A spin-1 Coulomb problem with Rashba coupling

In effective atomic units, H = ½p² + 1.5(S_xp_y − S_yp_x) − 1/r, with spin-1 matrices S. Enclose E, the lowest level with J_z = L_z + S_z = 0 and odd parity in z, in the 3D continuum.

Bounds are rounded outwards (lower ones down, upper ones up). Gaps and percentages come from the printed numbers.

Without the attraction, H₀ has the lowest band ½p² − √((1.5p_y)² + (1.5p_x)²). Its minimum is at |p| = 1.5, where the energy is E₀ = −1.5²/2 = −1.125.

Absorbing the coupling into a matrix gauge field costs at most (2.25 + 2.25)/2, so the diamagnetic inequality in z > 0 gives E ≥ −0.125 − 2.25 = −2.375. Giving 0.125p² to the attraction puts its lowest level in this sector, n = 2, at −0.125/0.25. Then the band of H₀ − 0.125p² starts at −1.5²/1.5 = −1.5. Together, E ≥ −2.0000. From above, the trial function r e^(−λr) with nℓ, m, spin = 2p, 0, 0 has ⟨H⟩ = 0.5λ² − 0.5λ, and λ = 0.5 gives E ≤ −0.125.

To prove E ≥ ε, show that H − ε has no negative eigenvalue. For a share t of the kinetic energy, write H − ε = [t(p² + λ²)/2 − 1/r] + W. The bracket is diagonal in the Sturmians, which are Coulomb functions with the common exponent λ and ⟨1/r⟩ = 1. Its entries are tλn − 1, with n = radial nodes + ℓ + 1, so only the first few are negative. If W ≥ 0, then W ≥ WP(PWP)⁻¹PW for any projector P (Aronszajn), and with P on a few Sturmians that leaves a finite matrix. For one function φ, with w = ⟨s, Wφ⟩ on each Sturmian s, the determinant changes sign, so that one negative eigenvalue is lifted, if ⟨φ, Wφ⟩ + Σw²/(tλn − 1) < 0. Sturmians left out of a table have w = 0.

Take t = 0.21, λ = 1.8 and ε = −1.77. Then the band of H₀ − 0.105p² starts at −1.5²/1.58 = −225/158. That is at least ε + tλ²/2 = −1.4298, so W ≥ 0. For the single Sturmian φ with nℓ, m, spin = 2p, 0, 0,
  Wφ = [2.844/r + 0.15 + 1.5(S_xp_y − S_yp_x)]φ.
The table has each operator's element between s and φ at λ = 1. By scaling, w is their sum with the weights 0.15/1.8 ≈ 0.083333 and 1.5, plus 2.844 for s = φ.
s (nℓ, m, spin) | overlap | S_xp_y − S_yp_x | w | tλn − 1 | w²/(tλn − 1)
2p, 0, 0 | 2 | 0 | 3.011 | −0.244 | −37.16
3p, 0, 0 | −1 | 0 | −0.08333 | 0.134 | 0.05182
3d, 1, −1 | 0 | −1 | −1.500 | 0.134 | 16.79
3d, −1, +1 | 0 | −1 | −1.500 | 0.134 | 16.79
The last column and ⟨φ, Wφ⟩ = 3.011 add up to −0.52 < 0. That lifts the bracket's only negative entry, so E ≥ −1.77.

Now P takes all Sturmians with n ≤ N. The upper bound is Rayleigh–Ritz's in the same shells, with its own λ, and both are checked in interval arithmetic.
N | functions | λ | t | lower | upper | gap/binding | seconds, given λ
2 | 1 | 1.9 | 0.2 | −1.77 | −0.1 | 8.1 | 0.008
3 | 4 | 1.8 | 0.17 | −1.64 | −0.82 | 4.0 | 0.008
4 | 8 | 1.8 | 0.14 | −1.54 | −1.04 | 2.4 | 0.008
6 | 21 | 1.8 | 0.105 | −1.44 | −1.241 | 0.96 | 0.01
8 | 40 | 1.8 | 0.088 | −1.377 | −1.301 | 0.37 | 0.01
11 | 80 | 1.5 | 0.091 | −1.342 | −1.3256 | 0.079 | 0.01
15 | 154 | 1.5 | 0.087 | −1.33220 | −1.33081 | 0.0067 | 0.03
21 | 310 | 1.5 | 0.087 | −1.331376 | −1.331351 | 1.2e-4 | 0.09
29 | 602 | 1.5 | 0.087 | −1.331362777 | −1.331362692 | 4.1e-7 | 0.4
The binding energy obeys 0.206362692 ≤ E₀ − E ≤ 0.206362777, and relative gaps use its lower end. The earlier lower bounds fall short of the best upper one by 506% (diamagnetic inequality), 324% (shared kinetic energy) and 213% (one-function projection).

Perturbation theory from −1/8 adds −2.25 (ℓ = 2) at second order. Its total, −2.38, is below the best lower bound by 508% of the binding energy.

Keeping only the lowest angular momenta, at N = 21 and the same λ, with t searched afresh:
max ℓ | its weight in ψ at N = 29 (uncertified) | lower | upper
1 | 0.1228 | −1.79 | −0.1
2 | 0.2004 | −1.64 | −0.86
3 | 0.1931 | −1.55 | −1.07
4 | 0.1686 | −1.48 | −1.20
5 | 0.1161 | −1.430 | −1.256

The best Ritz function's moments (uncertified), with the first trial's in brackets, are ⟨1/r⟩ ≈ 0.389 (0.250), ⟨r⟩ ≈ 3.28 (5.00) and ⟨S_xp_y − S_yp_x⟩ ≈ −1.52 (0).

Varying a factor on the coupling:
factor | E₀ | binding at least | at most
0.3 | −0.10125 | 0.16399 | 0.16400
0.7 | −0.55125 | 0.19621 | 0.19622
1 | −1.125 | 0.20636 | 0.20637
1.4 | −2.205 | 0.21284 | 0.21313

The sector's lowest level of H + g(S_xp_y − S_yp_x) is concave in g, and its slope is the mean ⟨S_xp_y − S_yp_x⟩. So the chords between lower bounds at ±g and E ≤ −1.331362692 enclose that mean.
g | lower at g | lower at −g | mean ≥ | ≤
0.4 | −2.016291200 | −0.802720641 | −1.72 | −1.32
0.04 | −1.392781405 | −1.271508608 | −1.536 | −1.496
0.005 | −1.338954498 | −1.323795501 | −1.5184 | −1.5134